Five particles with springs and a Gaussian core in one dimension: the lowest level of each permutation symmetry

Five particles of equal mass move in the one-dimensional continuum at zero total momentum, with H = Σpᵢ²/2m + Σv(rᵢⱼ) over 10 pairs and v(r) = r² + 8 exp(−(r/0.5)²). Units are ħ = m = 1. Functions of their positions are sorted by Young diagrams, from the symmetric [5] to the antisymmetric [1,1,1,1,1]. Bound the bottom E of the spectrum for each diagram. Which orderings follow?

Bounds are rounded outwards (lower ones down, upper ones up). Gaps come from the printed numbers.

Pairs. At zero total momentum H is the sum over pairs of ap² + v with a = 2/5 (Hall–Post), so an even pair is above that operator's lowest even level, and an odd pair above its lowest odd one. These are at least 2.573 and 2.633. On average, even pairs outnumber odd ones by the diagram's content, Σ(column − row).
Stars. H is also half the sum, over each choice of a central particle, of the others moving independently around it in ap² + v with a = 1/4 (Lévy-Leblond). They must fill its levels as if each column of the diagram were one kind of fermion. Let Fₙ be the sum of the lowest n, and F′ₙ the same for particles that must vanish at the centre, which see each odd level twice. A column of length n then contributes [(5 − n)Fₙ + nF′ₙ₋₁]/2. The lowest states are at or above 2.307, 2.324, 4.359, 4.434 and 6.193.
diagram | content | even, odd pairs | pairs: E ≥ | star sum | stars: E ≥
[5] | 10 | 10, 0 | 25.73 | 10 F₁ | 23.07
[4,1] | 5 | 7.5, 2.5 | 25.88 | 1.5 F₂ + F′₁ + 6 F₁ | 23.11
[3,2] | 2 | 6, 4 | 25.97 | 3 F₂ + 2 F′₁ + 2 F₁ | 23.15
[3,1,1] | 0 | 5, 5 | 26.03 | F₃ + 1.5 F′₂ + 4 F₁ | 25.19
[2,2,1] | −2 | 4, 6 | 26.09 | F₃ + 1.5 F′₂ + 1.5 F₂ + F′₁ | 25.23
[2,1,1,1] | −5 | 2.5, 7.5 | 26.18 | 0.5 F₄ + 2 F′₃ + 2 F₁ | 29.49
[1,1,1,1,1] | −10 | 0, 10 | 26.33 | 2.5 F′₄ | 33.79
Stars beat pairs for [2,1,1,1] and [1,1,1,1,1].

Upper bounds come from one determinant for each column, a product that has exactly that symmetry because the columns fill nested sets of oscillator orbitals, the lowest being exp(−r²/2s). With Q quanta, their internal kinetic energy is (Q + 2)/2s, and their potential energy is a sum of Talmi integrals Iₖ, the means of v in the densities r²ᵏ exp(−r²/2s). As v is convex in r², any tangent α + λr² lies below it, and that solvable problem bounds E from the same side (envelope theory). The gap to the best lower bound is relative to the trial state's kinetic energy.
diagram | Q | ⟨V⟩ | s | E ≤ | envelope: E ≥ | gap
[5] | 0 | 10I₀ | 1.2 | 37.41 | 12.29 | 1402%
[4,1] | 1 | (15/2)I₀ + (5/2)I₁ | 0.831 | 36.92 | 13.65 | 612%
[3,2] | 2 | (23/4)I₀ + (7/2)I₁ + (3/4)I₂ | 0.657 | 36.43 | 15.46 | 344%
[3,1,1] | 3 | (19/4)I₀ + (39/8)I₁ − (3/2)I₂ + (15/8)I₃ | 0.574 | 37.60 | 17.64 | 266%
[2,2,1] | 4 | (57/16)I₀ + (91/16)I₁ − (33/16)I₂ + (45/16)I₃ | 0.512 | 37.60 | 20.12 | 196%
[2,1,1,1] | 6 | (35/16)I₀ + (535/64)I₁ − (75/8)I₂ + (475/32)I₃ − (175/16)I₄ + (315/64)I₅ | 0.451 | 40.67 | 25.71 | 126%
[1,1,1,1,1] | 10 | a sum up to I₇ | 0.393 | 47.67 | 37.98 | 63%

What follows. The bounds order 5 of the 21 pairs of diagrams: [5], [4,1], [3,2], [3,1,1] and [2,2,1] are below [1,1,1,1,1].